Energy bounds for the spin-1 XXZ chain with bronze-mean bonds

An infinite chain has spins Sₙ of length 1 (ħ = 1). A bond of type A adds −2 (SˣₙSˣₙ₊₁ + SʸₙSʸₙ₊₁) − 4 SᶻₙSᶻₙ₊₁ to H, and one of type B adds SˣₙSˣₙ₊₁ + SʸₙSʸₙ₊₁ + 2 SᶻₙSᶻₙ₊₁. The letters are those of the infinite word that A → AAAB, B → A generates. Bound the ground-state energy per site, e.

Bounds are rounded outwards (lower ones down, upper ones up). Gaps come from the printed bounds.

The word begins AAABAAABAAABAAAABAAABAAA. The letter counts transform by [[3, 1], [1, 0]], with leading eigenvalue (3 + √13)/2, so A and B have frequencies (1 + √13)/6 and (5 − √13)/6. Counting longer words in the substituted ones gives theirs likewise. Share each term equally among the windows of three spins that hold it. H is the sum of the windows' operators, so e is at least the mean of their lowest levels.

bonds | frequency | operator | lowest level
AA | (−2 + √13)/3 | −(Sˣ₁Sˣ₂ + Sʸ₁Sʸ₂) − 2 Sᶻ₁Sᶻ₂ − (Sˣ₂Sˣ₃ + Sʸ₂Sʸ₃) − 2 Sᶻ₂Sᶻ₃ | −4
AB | (5 − √13)/6 | −(Sˣ₁Sˣ₂ + Sʸ₁Sʸ₂) − 2 Sᶻ₁Sᶻ₂ + 0.5 (Sˣ₂Sˣ₃ + Sʸ₂Sʸ₃) + Sᶻ₂Sᶻ₃ | −3.0934
BA | (5 − √13)/6 | 0.5 (Sˣ₁Sˣ₂ + Sʸ₁Sʸ₂) + Sᶻ₁Sᶻ₂ − (Sˣ₂Sˣ₃ + Sʸ₂Sʸ₃) − 2 Sᶻ₂Sᶻ₃ | −3.0934

So e ≥ −3.5786.

On four spins equal shares give −3.5713. Shares may depend on the word, if they still add up along the chain. These optimized and rounded ones do better:

bonds | frequency | operator | lowest level
AAA | (−3 + √13)/2 | −2 (Sˣ₂Sˣ₃ + Sʸ₂Sʸ₃) − 4 Sᶻ₂Sᶻ₃ | −4
AAB | (5 − √13)/6 | 0 | 0
ABA | (5 − √13)/6 | −2 (Sˣ₁Sˣ₂ + Sʸ₁Sʸ₂) − 4 Sᶻ₁Sᶻ₂ + Sˣ₂Sˣ₃ + Sʸ₂Sʸ₃ + 2 Sᶻ₂Sᶻ₃ − 2 (Sˣ₃Sˣ₄ + Sʸ₃Sʸ₄) − 4 Sᶻ₃Sᶻ₄ | −10.1094
BAA | (5 − √13)/6 | 0 | 0

So e ≥ −3.5607.

From above, cut the chain into blocks in symmetrized ground states, so that cut bonds average to zero. For example, open blocks have ground energies −4.000 for A, −2.732 for B, −12.000 for AAA, −10.178 for AAB and −10.109 for ABA. Optimized cuts give e ≤ −1.864 for blocks of up to 2 spins, −2.788 for 4, −3.074 for 6, −3.218 for 8 and −3.314 for 10. With up to six, the main blocks are AAA (39% of the spins), AAAA (35%) and ABAAA (13%). After 6 substitutions A and B become blocks of 1549 and 469 spins that tile the chain with the frequencies of A and B. On them, matrix-product states of bond dimension 16 have energies of at most −5510.24 and −1667.45, so the mean energy over the mean length gives e ≤ −3.5571.

In the optimized lower bounds below, each window may pass to the next any operator on their common spins, which can beat the shares printed above. A gap is the distance to −3.5571, as a fraction of |e| ≈ 3.5571.

spins | words | equal shares | gap | optimized | gap | time
3 | 3 | −3.5786 | 0.60% | −3.5634 | 0.18% | 0.2 s
4 | 4 | −3.5713 | 0.40% | −3.5602 | 0.087% | 0.7 s
5 | 5 | −3.569 | 0.33% | −3.5599 | 0.079% | 5 s

Hence −3.5599 ≤ e ≤ −3.5571. The lower bound comes from the optimized windows of five spins in this table, by a separate certificate that is not printed.